Relaxation rate of a birth–death process with saturable gain

A count n = 0, 1, 2, … rises by one at rate b(n) = 16(n + 1)/(n + 4) (saturable gain) and falls by one at rate d(n) = 0.5n(n + 2) + 6 min(n, 2) (recombination with an excess partner + service). Bound the generator's gap Δ, with no cut-off on n.

Bounds are rounded outwards (lower ones down, upper ones up), and the constant B in Hardy's inequality is rounded up. Percentages come from the printed bounds.

For any observable f, the differences f(n+1) − f(n) decay under a tridiagonal matrix whose row n is −d(n), a(n) = b(n) + d(n+1), −b(n+1). Constants drop out, so its lowest level is Δ. A positive trial vector with successive ratios v(n) gives Chen's Barta-type bound Δ ≥ inf κ(n), κ = a(n) − d(n)/v(n−1) − b(n+1)v(n).
With v = 1, κ = (2n³ + 21n² + 67n − 36)/[2(n + 4)(n + 5)] for n ≥ 2, and runs 5.1, 6.9, 33/14, 51/14, 29/6, 179/30, …. Its least value is at n = 2, so Δ ≥ 33/14.
With v = 5/4, κ = (n⁴ + 21n³ + 127n² + 351n − 20)/[10(n + 4)(n + 5)] for n ≥ 2, and runs 3.5, 6.4, 229/70, 353/70, 209/30, 136/15, …. Its least value is at n = 2, so Δ ≥ 229/70.

From π(n+1)/π(n) = b(n)/d(n+1), the equilibrium π runs 0.531, 0.283, 0.113, 0.046, 0.018, 0.0060, …, with median 0. Hardy's inequality gives Δ ≥ 1/(4B), where B is the largest product of a tail's probability and the resistance Σ1/(πb) between it and the median. From the unrounded π, the largest is 0.469 × 0.471 for n ≥ 1. So Δ ≥ 1/(4 × 0.221) ≥ 1.13.

To force κ ≥ x, take p(n) = b(n+1)v(n) from the pivots p(n) = a(n) − x − b(n)d(n)/p(n−1):
n | b | d | a | p at x = 4.9, rounded down | at 5.1, up
0 | 4 | 0 | 11.5 | 6.6 | 6.4
1 | 6.4 | 7.5 | 22.4 | 10.2 | 9.8
2 | 8 | 16 | 27.5 | 10 | 9.34
3 | 64/7 | 19.5 | 232/7 | 10.4 | 8.96
4 | 10 | 24 | 39.5 | 11.5 | 7.62
5 | 32/3 | 29.5 | 140/3 | – | 0.272
6 | 11.2 | 36 | 54.7 | – | −1432
As p(4) ≥ b(5), continue with v = 1. Then κ(5 + j) − 4.9 ≥ (5j³ + 103j² + 602j + 480)/[5(j + 9)(j + 10)] ≥ 0, so Δ ≥ 4.9. The pivot −1432 shows that a finite block has a level at or below 5.1, so Δ ≤ 5.1.

The same two tests, with x optimized:
pivots kept | tail v | Δ ≥ | Δ ≤ | width over the best upper bound | seconds
2 | 4/3 | 3.30 | 8.14 | 97% | 0.09
3 | 7/6 | 4.73 | 6.57 | 37% | 0.1
5 | 1 | 4.967 | 5.30 | 6.7% | 0.09
6 | 1 | 4.984 | 5.11 | 2.5% | 0.1
8 | 1 | 4.9978 | 5.0061 | 0.17% | 0.1
9 | 1 | 4.99862 | 5.0003 | 0.034% | 0.1
11 | 1 | 4.99881 | 4.99887 | 0.0012% | 0.09

So 4.99881 ≤ Δ ≤ 4.99887, a width of 0.0012% of the upper bound. Hardy reaches 23% of that bound, and v = 5/4 reaches 65%. The test function n has ⟨b⟩/Var n ≈ 5.54/1.10, about 1.01 times that bound (uncertified).